Is there a complete gap above band 1 of a square lattice with plane group p4?

An atom in the infinite continuum has H = −∇² + V with

V = (cos x + cos y) + 0.8 (cos 2x + cos 2y) − 0.4 [cos(2x + y) + cos(x − 2y)].

Lengths are in units of a/2π and energies of (2πħ/a)²/2m, for a square of side a. Reciprocal vectors G = (h, j) have integer entries, and |G|² = h² + j². Bound Δ = min E₂(k) − max E₁(k), over the whole Brillouin zone of the primitive cell.

Bounds are rounded outwards (lower ones down, upper ones up), and squared distances are rounded up. Percentages and bounds on Δ come from the printed numbers, unless marked “before rounding” or “by slope”.

Term by term V ≥ −(1×2 + 0.8×2 + 0.4×2) = −4.4, and subdividing the cell proves V ≥ v = −2.29. Treated as separate oscillators (uncertified), the wells give no gap above band 1, to the digits shown.

well at (in units of π) | per primitive cell | V | curvatures κ | quanta √(2κ) | lowest level
(0.68, 0.54) | 4 | −2.28 | 3.25, 4.42 | 2.55, 2.97 | 0.48

Symmetry and time reversal leave 1/4 of the zone, a triangle with corners Γ = (0, 0), M = (1/2, 1/2) and M′ = (1/2, −1/2), where |k|² ≤ 1/2. Plane waves up to a cutoff give upper bounds. On the rest H(k) ≥ d(G) = (|G| − |k|max)² − 2.29. If every d exceeds 0.2, subtracting Σ V|G⟩⟨G|V/(d − 0.2) over them (Schur) gives a lower matrix, whose levels below 0.2 are lower bounds at every k. Where a coarse search puts the edges, the two matrices give:

G² up to | waves | least d | E₁ at M | E₂ at X = (1/2, 0)
2 | 9 | (√4 − 0.707)² − 2.29 ≈ −0.6 | ≤ −0.504, no lower bound | ≤ 0.160, no lower bound
5 | 21 | (√8 − 0.707)² − 2.29 ≈ 2.2 | [−0.659, −0.553] | [−0.155, −0.085]
13 | 45 | (√16 − 0.707)² − 2.29 ≈ 8.6 | [−0.59963, −0.59903] | [−0.1120, −0.1080]
29 | 97 | (√32 − 0.707)² − 2.29 ≈ 22.2 | [−0.599404, −0.599402] | [−0.110755, −0.110751]

With 97 waves, the symmetry points and corners show that Δ ≤ −0.11 + 0.6 = 0.49:

k | levels for V = 0 | E₁ | E₂
Γ | 0, 1 (×4) | [−0.700, −0.699] | [0.058, 0.059]
X = (1/2, 0) | 1/4 (×2) | [−0.650, −0.649] | [−0.111, −0.110]
M | 1/2 (×4) | [−0.600, −0.599] | [−0.075, −0.074]

In between, use that H(k) − |k|² is affine in k. Cut the domain into six cells and freeze the lowest state of each centre. Its energy is at least E₁ and convex in k, so the corners prove E₁ ≤ −0.550:

corners | top Ritz value there
Γ, (1/4, 1/4), (1/2, 0) | −0.648, −0.634, −0.571
Γ, (1/2, 0), (1/4, −1/4) | −0.648, −0.571, −0.634
(1/4, −1/4), (1/2, −1/4), M′ | −0.610, −0.608, −0.550
(1/4, −1/4), (1/2, 0), (1/2, −1/4) | −0.612, −0.621, −0.610
(1/4, 1/4), (1/2, 1/4), (1/2, 0) | −0.612, −0.610, −0.621
(1/4, 1/4), M, (1/2, 1/4) | −0.610, −0.550, −0.608

For E₂, cut the domain afresh, and in each cell add to the lower matrix a large multiple of the projector on the centre's lowest state. That has rank one, so the least eigenvalue μ is still at most E₂. For any point c, μ − |k − c|² is concave in k, so its least value at the corners bounds the whole cell. With rounded entries this gives E₂ ≥ −0.186:

corners | μ there | c | squared distance to c | least difference
Γ, (1/4, 1/4), (1/2, 0) | 0.017, −0.031, −0.179 | (0.45, 0) | 0.203, 0.103, 0.003 | −0.186
Γ, (1/2, 0), (1/4, −1/4) | 0.017, −0.178, −0.030 | (0.44, 0) | 0.194, 0.004, 0.099 | −0.182
(1/4, −1/4), (1/2, −1/4), M′ | −0.051, −0.104, −0.119 | (0.48, −0.4) | 0.076, 0.023, 0.011 | −0.130
(1/4, −1/4), (1/2, 0), (1/2, −1/4) | −0.052, −0.121, −0.104 | (0.48, −0.09) | 0.079, 0.009, 0.026 | −0.131
(1/4, 1/4), (1/2, 1/4), (1/2, 0) | −0.052, −0.104, −0.122 | (0.48, 0.09) | 0.079, 0.026, 0.009 | −0.131
(1/4, 1/4), M, (1/2, 1/4) | −0.050, −0.119, −0.105 | (0.48, 0.4) | 0.076, 0.011, 0.023 | −0.130

Conversely, E₁ ≥ −0.5994032 at M and E₂ ≤ −0.1107514 at X = (1/2, 0), so Δ ≤ 0.4886518. The slack is the distance to that, as a share of its size. Now bisect the worst cell repeatedly, each half keeping its parent's bound if that is better. Here the corner values and distances aren't rounded. For comparison, the last column uses only that √(E + 2.29) has slope at most 1 in k, with at least as many cells.

cells | max E₁ ≤ | min E₂ ≥ | Δ ≥ | slack | time | Δ ≥, by slope
1 + 1 | −0.362 | −0.502 | −0.140 | 129% | 9 ms | −2.322
6 + 6 | −0.550 | −0.182 | 0.368 | 25% | 67 ms | −0.817
24 + 24 | −0.5991 | −0.1151 | 0.4840 | 0.95% | 0.3 s | −0.139
100 + 100 | −0.5994025 | −0.1107547 | 0.4886478 | 0.00082% | 1.0 s | 0.232

So 0.4886478 ≤ Δ ≤ 0.4886518, and the gap is complete. Before rounding, the cutoff's uncertainty in the two levels behind the upper bound makes up 96% of this interval. Discarding the cells whose bounds rule them out puts the maximum within 0.0028 of M and the minimum within 0.0079 of X = (1/2, 0), up to symmetry, so the gap is indirect.

The same proof at other depths gives:

V scaled by | max E₁ | min E₂ | Δ
0.25 | [0.243, 0.244] | [0.310, 0.312] | [0.066, 0.069]
0.5 | [−0.027, −0.026] | [0.254, 0.256] | [0.280, 0.283]
0.75 | [−0.308, −0.307] | [0.104, 0.106] | [0.411, 0.414]
1 | [−0.5994032, −0.5994025] | [−0.1107547, −0.1107514] | [0.4886478, 0.4886518]